The vertical singlet–triplet gap of BeGe, by partitioning

BeGe has a bond of 2.17 Å, with z pointing from Be to Ge. Ĥ is the Coulomb Hamiltonian of 6 electrons (30 more are frozen) in 8 orbitals: 8σ² 9σ² 4π² of Hartree–Fock (ROHF) in cc-pVTZ, and the 4 virtual combinations closest to the ANO-RCC-MB space. Its rounded integrals define a finite-basis problem, not the continuum one. Energies are in mEh, with totals counted from E(ROHF) = −2089.944 Eh. The spin-averaged Fock levels are 8σ −586 (72% on Ge), 9σ −316 (56% on Ge), 4π −113 (77% on Ge), 10σ −0.1 (73% on Be), 5π 127 (77% on Be) and 11σ 365 (54% on Be). Percentages are uncertified weights of orbitals on atoms and, below, of vectors in excitations i → a of the ROHF determinant (only the largest are listed). The active orbitals are then relaxed to minimize the mean energy of the two states below (CASSCF), and keep their names.

Bound G = E(triplet) − E(singlet) between the lowest states of each spin in these orbitals (labels in C₂v), from growing sets of perturbatively selected configurations. Bounds are rounded outwards. Widths are taken from the printed bounds; other table entries, intermediate steps and diagnostics use unrounded values.

As an exception, the bounds on G come from the printed bounds on the two energies. The Ritz bound U is rounded up.

Each set starts from the heaviest configuration in its spin's lowest state, as found by an untimed diagonalization. The kept configurations give a Ritz bound U, with residual r. Replacing Ĥ's block among the others by anything smaller gives a lower bound, as a small Schur complement. Two choices are a flat floor q, and a scaled diagonal U + κ(D − U), with D each configuration's mean energy. The best q and κ are found from that whole block, and proved by Cholesky factorizations. For small r, the scaled bound is usually about U − e₂/κ, where e₂ = Σr²/(D − U) is the second-order correction.

The singlet (328 ¹A₁ states) starts from another filling of 4π². Left outside is a state that is 84% other fillings of 4π², too low for a useful κ. With a residual norm of 224.39 and q = −36, the flat bound is 5.32 − √(41.32² + 224.39²) ≈ −222.9.
kept | ms | U | ‖r‖ | q | flat bound | e₂ | κ | scaled bound | state that limits κ
1 | 12 | 46.7 | 224 | −36 | −222.9 | – | – | – | 84% other fillings of 4π²
5 | 20 | 10.9 | 190 | 107 | −149.7 | 56.6 | 0.31 | −116.7 | 35% 9σ → 10σ
13 | 20 | −8.2 | 161 | 120 | −136.1 | 35.5 | 0.39 | −90.7 | 45% 4π → 5π
33 | 21 | −30.2 | 105 | 128 | −108.9 | 11.3 | 0.45 | −60.9 | 59% 4π² → 10σ²
73 | 25 | −39.9 | 59.1 | 162 | −83.5 | 2.71 | 0.60 | −44.8 | 15% 8σ 9σ → 4π²
148 | 40 | −42.31 | 24.5 | 163 | −84.73 | 0.397 | 0.66 | −42.94 | 67% 4π² → 10σ²
With 73 kept, the scaled bound is 2.1 under the uncertified −42.723, and the flat one 41. Plain U − e₂ is no bound: with 33 kept it gives −41.5, above that −42.723.

The triplet (384 ³A₂ states) starts from ROHF's occupations. Its largest second-order terms are 21.5 (9σ² → 10σ²), 21.3 (9σ 4π → 10σ 5π) and 9.27 (9σ² → 5π²). With a residual norm of 211.58 and q = 11, the flat bound is 6.65 − √(4.35² + 211.58²) ≈ −205.0.
kept | ms | U | ‖r‖ | q | flat bound | e₂ | κ | scaled bound | state that limits κ
1 | 27 | 2.3 | 212 | 11 | −205.0 | 92.6 | 0.05 | −195.4 | 83% 9σ → 10σ
5 | 28 | −22.8 | 186 | 15 | −192.4 | 56.4 | 0.19 | −156.7 | 82% 9σ → 10σ
20 | 28 | −37.8 | 158 | 92 | −149.1 | 36.9 | 0.42 | −109.8 | 71% 4π → 5π
38 | 30 | −57.5 | 111 | 94 | −124.5 | 13.8 | 0.46 | −87.6 | 72% 4π → 5π
84 | 35 | −68.5 | 64.5 | 118 | −96.6 | 3.59 | 0.58 | −75.4 | 79% 4π → 5π
175 | 58 | −71.2 | 34.4 | 456 | −73.8 | 0.899 | 0.75 | −72.6 | 31% 9σ² → 5π²
With 84 kept, the scaled bound is 3.2 under the uncertified −72.179, and the flat one 24. Plain U − e₂ is no bound: with 38 kept it gives −71.3, above that −72.179. Ignoring the signs outside the kept 84, as Gershgorin's discs do, would cut κ from 0.58 to −0.10.

Factorizations show that no other symmetry of either spin in this space falls below its bound. Row by row, with the better lower bound, G lies in [−242.1, 225.2], [−167.6, 93.9], [−101.6, 52.9], [−57.4, 3.4], [−35.5, −23.7] and [−30.29, −28.26]. The last is [−0.825, −0.768] eV, with a width of 6.9% of the uncertified |G| = 29.46 mEh. In this space the triplet is lower, as row 5 is the first to show.

Varying Be–Ge, with new orbitals and about 45% kept:
Be–Ge | singlet | energy | triplet | energy | G
1.90 Å | ¹A₁, 86% other fillings of 4π² | [−22.50, −21.62] | ³A₂, 83% ROHF's occupations | [−52.7, −51.1] | [−31.08, −28.60]
2.17 Å | ¹A₁, 86% other fillings of 4π² | [−42.94, −42.31] | ³A₂, 84% ROHF's occupations | [−72.6, −71.2] | [−30.29, −28.26]
2.50 Å | ¹A₁, 82% other fillings of 4π² | [−35.71, −34.92] | ³A₂, 84% ROHF's occupations | [−65.9, −64.7] | [−30.98, −28.99]
2.90 Å | ¹B₁, 76% 4π → 10σ | [−19.50, −18.80] | ³A₂, 86% ROHF's occupations | [−49.60, −49.15] | [−30.80, −29.65]
3.50 Å | ¹A₁, 88% other fillings of 4π² | [−13.0, −7.2] | ³A₂, 88% ROHF's occupations | [−42.597, −42.541] | [−35.397, −29.541]